Three proposed lower bounds for three attracting masses, 7, 9 and 9

In the 3D continuum (ħ = 1), three particles with masses 7, 9 and 9 have
H = p₁²/14 + p₂²/18 + p₃²/18 − 1/r₁₂ − 5/r₁₃ − 3/r₂₃.
E is the bottom of the spectrum at zero total momentum, with no exchange symmetry imposed.
Test these claims.
(a) With reduced masses 63/16, 63/16 and 9/2, no pair can lie below its own ground state, so E ≥ −63/32 − 1575/32 − 81/4.
(b) Give the pairs 16/25, 16/25 and 18/25 of their own relative kinetic energy, which divides their ground states by those numbers: E ≥ −(63/32)/(16/25) − (1575/32)/(16/25) − (81/4)/(18/25).
(c) E is concave in the inverse masses and couplings, so they may be replaced by their means, 23/189 and 3. Hall and Post's bound then gives E ≥ −(9/8)·3²/(23/189).

Final and intermediate bounds are rounded outwards (lower ones down, upper ones up) unless marked otherwise, with their coefficients rounded in the safe direction. Gaps come from the printed bounds.

1. A trial state. Any state's mean energy bounds E from above. Put r₁₂ = x + y, r₁₃ = x + z, r₂₃ = y + z, with volume r₁₂r₁₃r₂₃ dx dy dz. For the weight exp(−αx − βy − γz), let Π = αβγ. In units of 1/Π³, the overlap (the integral of 1) is 2(α + β + γ)(αβ + αγ + βγ) − 4Π, and the integral of 1/r₁₂ is 2α²β² + (α + β + γ)Π. By parts, ψ = e^(−F) has ⟨p²⟩ = ⟨∇²F⟩/2. Take ψ = exp(−r₁₂/2 − 3r₁₃/2 − r₂₃).
ψ² has (α, β, γ) = (4, 3, 5), Π = 60 and overlap 2·12·47 − 4·60 = 888. 1/r₁₂ gives 2·12² + 720 = 1008, 1/r₁₃ gives 2·20² + 720 = 1520 and 1/r₂₃ gives 2·15² + 720 = 1170.
Then p₁² gives (1/2)·1008 + (3/2)·1520 = 2784, p₂² gives (1/2)·1008 + 1170 = 1674 and p₃² gives (3/2)·1520 + 1170 = 3450. The kinetic energy is (1/14)·2784 + (1/18)·1674 + (1/18)·3450 = 10154/21 and the net attraction is 1008 + 5·1520 + 3·1170 = 12118.
Multiplying the exponents by λ gives ⟨H⟩ ≤ 0.5446λ² − 13.64λ. At λ ≈ 12.52, E ≤ −13.64²/(4·0.5446) ≤ −85.4.

2. A bound that holds. Each of these momenta is conjugate to its pair's separation, and is squared using p₁ + p₂ + p₃ = 0:
k₁₂ = p₁/3 − 2p₂/3, k₁₂² = p₁²/3 + 2p₂²/3 − 2p₃²/9
k₁₃ = 2p₁/3 − p₃/3, k₁₃² = 2p₁²/3 − 2p₂²/9 + p₃²/3
k₂₃ = 0.73p₂ − 0.27p₃, k₂₃² = −0.1971p₁² + 0.73p₂² + 0.27p₃²
The kinetic energy is at least 0.0291k₁₂² + 0.117k₁₃² + 0.0851k₂₃², term by term:
p₁²: (1/3)·0.0291 + (2/3)·0.117 − 0.1971·0.0851 ≤ 1/14
p₂²: (2/3)·0.0291 − (2/9)·0.117 + 0.73·0.0851 ≤ 1/18
p₃²: −(2/9)·0.0291 + (1/3)·0.117 + 0.27·0.0851 ≤ 1/18
As ak² − g/r ≥ −g²/(4a), E ≥ −(1/0.0291 + 25/0.117 + 9/0.0851)/4 ≥ −88.5.

3. The claims.
(a) comes to −71.5 (rounded down), and is false: the trial state lies at least 13.9 below it. At zero total momentum the pairs' kinetic energies add up to the total only with the weights (mᵢ + mⱼ)/25, which are 16/25, 16/25 and 18/25.
(b) comes to −108.2 (rounded down), and is sound. At zero total momentum the pairs' kinetic energies add up to the total with the weights (mᵢ + mⱼ)/25, which are 16/25, 16/25 and 18/25.
(c) comes to −83.3 (rounded down), and is false: the trial state lies at least 2.1 below it. Concavity runs the other way: the symmetric system is the mean of the six relabellings of this one, so its energy is at least E.

Result: −88.5 ≤ E ≤ −85.4. Relative to the trial state's total binding, 85.4, the gaps are 3.6% (shared kinetic energy) and 26.7% (claim (b)).